A Landau-level droplet of 16 bosons at L = 38 with contact repulsion: bounds from smaller clusters

16 bosons in the plane are restricted to one Landau level, with orbitals of angular momentum 0, 1, 2, … and total angular momentum L = 38, which leaves 22,518 states. A pair of relative angular momentum m (even) has the energy V_m = 1 at m = 0 and 0 beyond. Bound the least interaction energy E.

Bounds are rounded outwards (lower ones down, upper ones up), the certificate's constant down, and the first term of each S(x) up. Gaps come from the printed numbers.

The energy is Σ V_m n_m, where n_m ≥ 0 is the mean number of pairs with that m, so conditions on the n_m bound it from below. The m of the 120 pairs sum to 16/2 times the part of L that isn't in the centre of mass, so Σ m n_m ≤ 16·38/2 = 304, a mean m ≤ 38/15. That allows n₂ = 120, so it gives only E ≥ 0.

The guiding-centre structure factor at wave number √x is a mean square. Averaged over directions, that says S(x) = 8 exp(x/2) + Σ n_m L_m(x) ≥ 0, with Laguerre's L_m. With the first term rounded up, that optimum has S(1.5) ≈ 16.94 + 120·(−0.875) ≈ −88.1. Imposing it at 19 points up to x = 5 gives 27.41, at n₀ ≈ 27.41, n₂ ≈ 65.13, n₆ ≈ 22.96 and n₈ ≈ 4.50 (rounded afterwards). The rounded certificate is V_m ≥ 0.5218 − 0.0925 m + 0.415 L_m(1.2) + 0.0625 L_m(1.5) for m = 0, 2, …, 38, so E ≥ 120·0.5218 − 0.0925·304 − 0.415·14.58 − 0.0625·16.94 ≥ 27.38. The unrounded certificate, which isn't printed, proves the stronger 27.41.

Clusters give another bound. Let e_k(M) be the least energy of k particles with angular momentum M. Any k of the 16 have the same energy per pair as the whole, and a mean internal M ≤ 38(k − 1)/15, so the lower convex hull of e_k over all M ≤ 38 bounds that energy. Only M near the mean are listed, but the hull also takes in the others, bounded by diagonalization or by the hull for k − 1.
k = 3, mean M ≤ 76/15: for M = 1 to 10, e₃ ≥ 3, 1.5, 0.75, 0.75, 0.75, 0, 0, 0, 0, 0. The one internal state at M = 3 has (3 V₀ + 9 V₂)/4. The hull rests on M = 3 and 6, so E ≥ (120/3)·[(14/45)·0.75 + (31/45)·0] ≥ 9.33.
k = 4, mean M ≤ 38/5: for M = 3 to 12, e₄ ≥ 3, 2, 1.9999, 1.3818, 1.3749, 0.6635, 0.6635, 0.6635, 0.6635, 0. The hull rests on M = 4 and 8, so E ≥ (120/6)·[(1/10)·2 + (9/10)·0.6635] ≥ 15.94.
k = 5, mean M ≤ 152/15: for M = 6 to 15, e₅ ≥ 3.7499, 3.547, 2.3764, 2.2579, 1.8005, 1.8005, 1.2296, 1.2296, 1.2296, 0.6294. The hull rests on M = 10 and 12, so E ≥ (120/10)·[(14/15)·1.8005 + (1/15)·1.2296] ≥ 21.14.
k = 6, mean M ≤ 38/3: for M = 8 to 17, e₆ ≥ 5.2123, 4.5863, 3.87, 3.8344, 3.1281, 3.1281, 2.6938, 2.1429, 2.1429, 2.1429. The hull rests on M = 12 and 15, so E ≥ (120/15)·[(7/9)·3.1281 + (2/9)·2.1429] ≥ 23.27.
k = 7, mean M ≤ 76/5: for M = 11 to 20, e₇ ≥ 6.4215, 5.7553, 5.7553, 4.9103, 4.4471, 4.4471, 3.9812, 3.4194, 3.4194, 2.9656. The hull rests on M = 15 and 18, so E ≥ (120/21)·[(14/15)·4.4471 + (1/15)·3.4194] ≥ 25.02.
k = 8, mean M ≤ 266/15: for M = 13 to 22, e₈ ≥ 8.8555, 7.9276, 7.673, 7.0568, 6.7422, 5.9678, 5.9678, 5.3712, 5.0339, 4.9419. The hull rests on M = 14 and 18, so E ≥ (120/28)·[(1/15)·7.9276 + (14/15)·5.9678] ≥ 26.13.

From above, the best single configuration, in the orbitals 0⁵ 3¹⁰ 8¹ (exponents are occupations), has n₀, n₂, …, n₁₄ ≈ 38.21, 48.47, 13.54, 15.84, 0.28, 3.66, 0, 0 and, from all its unrounded n_m, E ≤ 38.22. Diagonalization gives 31.23, 56.06, 8.24, 19.01, 5.04, 0.28, 0.14, 0.01 and E ≤ 31.23.
bound | largest matrix | E ≥ | gap/31.23 | time
pairs | 1 | 0.00 | 100% | –
pairs and S(x) | 1 | 27.41 | 12% | 20 ms
k = 3 | 14 | 9.33 | 70% | 10 ms
k = 4 | 34 | 15.94 | 49% | 10 ms
k = 5 | 101 | 21.14 | 32% | 20 ms
k = 6 | 331 | 23.27 | 25% | 80 ms
k = 7 | 1175 | 25.02 | 20% | 2 s
k = 8 | 764 | 26.13 | 16% | 0.3 s

For L = 35 to 40, the best of these methods, rerun at each L (reaching k = 7, 7, 8, 8, 7 and 7, with clusters capped at 1,600 states), put E in [29.72, 33.59], [28.89, 32.47], [28.15, 32.40], [27.41, 31.23], [26.67, 30.18], [25.93, 29.85].